Two proposed lower bounds for masses 2, 1 and ∞ and charges −1, −3/4 and 5

In the 3D continuum (ħ = 1), three particles with masses 2, 1 and ∞ and charges −1, −3/4 and 5 have
H = p₁²/4 + p₂²/2 + 3/(4r₁₂) − 5/r₁₃ − 15/(4r₂₃).
E is the bottom of the spectrum, with particle 3 fixed.
Test these claims.
(a) Particle 1 has at least −25, and screens particle 2's attraction from 15/4 to 3, so E ≥ −25 − 1·3²/2.
(b) 1/r₁₂ ≥ 1/(r₁₃ + r₂₃) ≥ (1/r₁₃ + 1/r₂₃)/4 lowers both attractions by 3/16, so E ≥ −2·(77/16)²/2 − (57/16)²/2.

Final and intermediate bounds are rounded outwards (lower ones down, upper ones up), with their coefficients rounded in the safe direction. The gap comes from the printed bounds.

1. A trial state. Any state's mean energy bounds E from above. Put r₁₂ = x + y, r₁₃ = x + z, r₂₃ = y + z, with volume r₁₂r₁₃r₂₃ dx dy dz. For the weight exp(−αx − βy − γz), let Π = αβγ. In units of 1/Π³, the overlap (the integral of 1) is 2(α + β + γ)(αβ + αγ + βγ) − 4Π, and the integral of 1/r₁₂ is 2α²β² + (α + β + γ)Π. By parts, ψ = e^(−F) has ⟨p²⟩ = ⟨∇²F⟩/2. Take ψ = exp(−3r₁₃/2 − r₂₃/2).
ψ² has (α, β, γ) = (3, 1, 4), Π = 12 and overlap 2·8·19 − 4·12 = 256. 1/r₁₂ gives 2·3² + 96 = 114, 1/r₁₃ gives 2·12² + 96 = 384 and 1/r₂₃ gives 2·4² + 96 = 128.
Then p₁² gives (3/2)·384 = 576 and p₂² gives (1/2)·128 = 64. The kinetic energy is (1/4)·576 + (1/2)·64 = 176 and the net attraction is −(3/4)·114 + 5·384 + (15/4)·128 = 4629/2.
Multiplying the exponents by λ gives ⟨H⟩ ≤ 0.6875λ² − 9.04101λ. At λ ≈ 6.575, E ≤ −9.04101²/(4·0.6875) ≤ −29.723.

2. A bound that holds. Without 3/(4r₁₂) the ground state is exp(−10r₁₃ − 15r₂₃/4), at −25 − 225/32 = −1025/32, and the next level is 675/128 higher. The bare ground state has ⟨r₁₂⟩ = 3/20 + 3/(15/2) − (3·10² + 7·10·(15/4) + 3·(15/4)²)/(2·(55/4)³) ≤ 0.4337, so by Cauchy–Schwarz 3/(4r₁₂) is at least (3/4)/0.4337 times its projector. That lifts this one state and leaves the next level where it is.
E ≥ −1025/32 + min((3/4)/0.4337, 675/128) ≥ −30.302.

3. The claims.
(a) comes to −29.5, and is false: the trial state lies at least 0.223 below it. By Newton's theorem 3/(4r₂₃) is the most that a spherical cloud can repel, so this is an upper bound.
(b) comes to −29.506 (rounded down), and is false: the trial state lies at least 0.217 below it. The second inequality is reversed: at the radii 1/10 and 8/15 its sides are 1.58 and 2.97.

Result: −30.302 ≤ E ≤ −29.723. The gap is 1.9% of the trial state's total binding, 29.723.